Casimir bounds for a Heisenberg magnet on an infinite decorated chain of four sites per cell

Site i has spin sᵢ and spin vector Sᵢ (ħ = 1). H is the sum of h over all shifts of the site numbers by multiples of 4. Enclose the ground-state energy per cell, e₀, for
  (a) h = 5S₁·S₃ + 3S₁·S₄ + 3S₁·S₅ + 5S₂·S₃ + 5S₂·S₅ + 5S₃·S₅ + S₄·S₆ + S₄·S₇, with spin 1/2 on sites 1 and 4; 1 on sites 2 and 3
  (b) h = 3S₁·S₃ + 3S₁·S₄ + S₁·S₅ + 2S₂·S₃ + S₂·S₅ + S₃·S₅ + 2S₄·S₆ + S₄·S₇, with all spins 1/2

(a) Giving each term its own lowest eigenvalue, e₀ ≥ −63/2. Larger blocks can do better, and the addition of angular momenta solves some of them. Translates of a term count as the same term.

If the spins of two groups of sites add up to p ≥ q, the scalar product of their spin vectors is at least −q(p + 1). Allowing stars (a site with some of its neighbours), write h as the sum of the left sides in
  S₂·S₃ ≥ −1·2 = −2
  (3/2)S₅·(S₂ + S₃ + S₇ + S₈) ≥ −(3/2)·(1/2)·(9/2) = −27/8
  (3/2)S₅·(S₁ + S₂ + S₃ + S₇ + S₈ + S₉) ≥ −(3/2)·(1/2)·(11/2) = −33/8
  S₂·(S₃ + S₅) ≥ −1·(5/2) = −5/2
  S₆·(S₄ + S₇ + S₉) ≥ −1·3 = −3
  S₃·(S₁ + S₂ + S₅) ≥ −3
  S₇·(S₄ + S₅ + S₆ + S₉) ≥ −1·(7/2) = −7/2
The shared terms add up: 1 + 1 + 1 + 1 + 1 = 5 for S₂·S₃; 3/2 + 3/2 + 1 + 1 = 5 for S₂·S₅, S₃·S₅, S₁·S₃; 3/2 + 3/2 = 3 for S₁·S₄; (3/2)·2 = 3 for S₁·S₅. So e₀ ≥ −43/2 = −21.5.

Over all pairs of a group with total spin S, Σ Sᵢ·Sⱼ = [S(S+1) − Σ sᵢ(sᵢ+1)]/2. Allowing fully connected groups, write h as the sum of the left sides in
  2S₁·S₃ ≥ −2·(1/2)·2 = −2
  (3/2)S₁·(S₃ + S₄) ≥ −(3/2)·(1/2)·(5/2) = −15/8
  (1/2)S₅·(S₁ + S₇ + S₈ + S₉) ≥ −(1/2)·(1/2)·(7/2) = −7/8
  S₅·(S₁ + S₂ + S₃ + S₇ + S₈ + S₉) ≥ −(1/2)·(11/2) = −11/4
  4[S₂·S₃ + S₂·S₅ + S₃·S₅] ≥ 4(3/4 − 2·2 − 3/4)/2 = −8
  S₄·S₆ + S₄·S₇ + S₆·S₇ ≥ (3/4 − 3/4 − 2·2)/2 = −2
Here 2 + 3/2 + 1/2 + 1 = 5 for S₁·S₃; 3/2 + 1/2 + 1 = 3 for S₁·S₄; (1/2)·2 + 1·2 = 3 for S₁·S₅; 1 + 4 = 5 for S₂·S₅, S₃·S₅; 4 + 1 = 5 for S₂·S₃. So e₀ ≥ −35/2 = −17.5. Allowing bipartite blocks (two groups with every bond between them) gains nothing.

For an upper bound, take the state, repeated every four sites, with
  S₃ + S₄ (spin 3/2) and S₁ + S₂ (spin 3/2) coupled to spin 0, with scalar product −15/4
In a group of sites at its largest spin p, Sᵢ acts as sᵢ/p times the group's spin, and an inner bond gives sᵢsⱼ. A bond between separate factors of the state gives ⟨Sᵢᶻ⟩⟨Sⱼᶻ⟩. This gives ⟨h⟩ = 5·(−5/6) + 3·(−5/12) + 5·(−5/3) = −55/4 = −13.75.

Hence −17.5 ≤ e₀ ≤ −13.75, a gap of 27% of the trial energy's depth below the spectrum's mean (at 0).

(b) Term by term, e₀ ≥ −21/2.

Allowing stars, write h as the sum of the left sides in
  (3/2)S₁·(S₃ + S₄) ≥ −(3/2)·(1/2)·2 = −3/2
  (1/2)S₅·(S₂ + S₃ + S₇ + S₈) ≥ −(1/2)·(1/2)·3 = −3/4
  (1/2)S₅·(S₁ + S₂ + S₃ + S₇ + S₈ + S₉) ≥ −(1/2)·(1/2)·4 = −1
  (3/2)S₆·(S₄ + S₇) ≥ −3/2
  (1/2)S₇·(S₄ + S₅ + S₆) ≥ −(1/2)·(1/2)·(5/2) = −5/8
  (1/2)S₄·(S₁ + S₆ + S₇) ≥ −5/8
Here 3/2 + 1/2 + 1/2 + 1/2 = 3 for S₁·S₃, S₁·S₄; 1/2 + 1/2 = 1 for S₂·S₅, S₃·S₅, S₄·S₇; (1/2)·2 = 1 for S₁·S₅; 3/2 + 1/2 = 2 for S₄·S₆, S₂·S₃. So e₀ ≥ −6.

Allowing fully connected groups, write h as the sum of the left sides in
  (9/4)S₁·(S₃ + S₄) ≥ −(9/4)·(1/2)·2 = −9/4
  (1/4)S₅·(S₁ + S₂ + S₇ + S₈ + S₉) ≥ −(1/4)·(1/2)·(7/2) = −7/16
  (1/4)S₆·(S₄ + S₇) ≥ −(1/4)·(1/2)·2 = −1/4
  (1/4)S₆·(S₄ + S₇ + S₉) ≥ −(1/4)·(1/2)·(5/2) = −5/16
  (1/2)S₄·(S₁ + S₆) ≥ −(1/2)·(1/2)·2 = −1/2
  (1/2)[S₁·S₃ + S₁·S₅ + S₃·S₅] ≥ (1/2)(3/4 − 3·(3/4))/2 = −3/8
  (1/2)[S₂·S₃ + S₂·S₅ + S₃·S₅] ≥ −3/8
  S₄·S₆ + S₄·S₇ + S₆·S₇ ≥ (3/4 − 3·(3/4))/2 = −3/4
Here 9/4 + 1/4 + 1/2 = 3 for S₁·S₃, S₁·S₄; (1/4)·2 + 1/2 = 1 for S₁·S₅; 1/4 + 1/4 + 1/2 = 1 for S₂·S₅; 1/4 + 1/4 + 1/2 + 1 = 2 for S₄·S₆, S₂·S₃; 1/2 + 1/2 = 1 for S₃·S₅. So e₀ ≥ −21/4 = −5.25. Allowing bipartite blocks gains nothing.

For an upper bound, take the state, repeated every four sites, with
  S₃ + S₄ (spin 1) and S₁ + S₆ (spin 1) coupled to spin 0, with scalar product −2
This gives ⟨h⟩ = 3·(−1/2) + 3·(−1/2) + 2·(−1/2) = −4.

Hence −5.25 ≤ e₀ ≤ −4, a gap of 31% of the trial energy's depth below the spectrum's mean (at 0). A ring of 12 sites gives −4.338 (uncertified).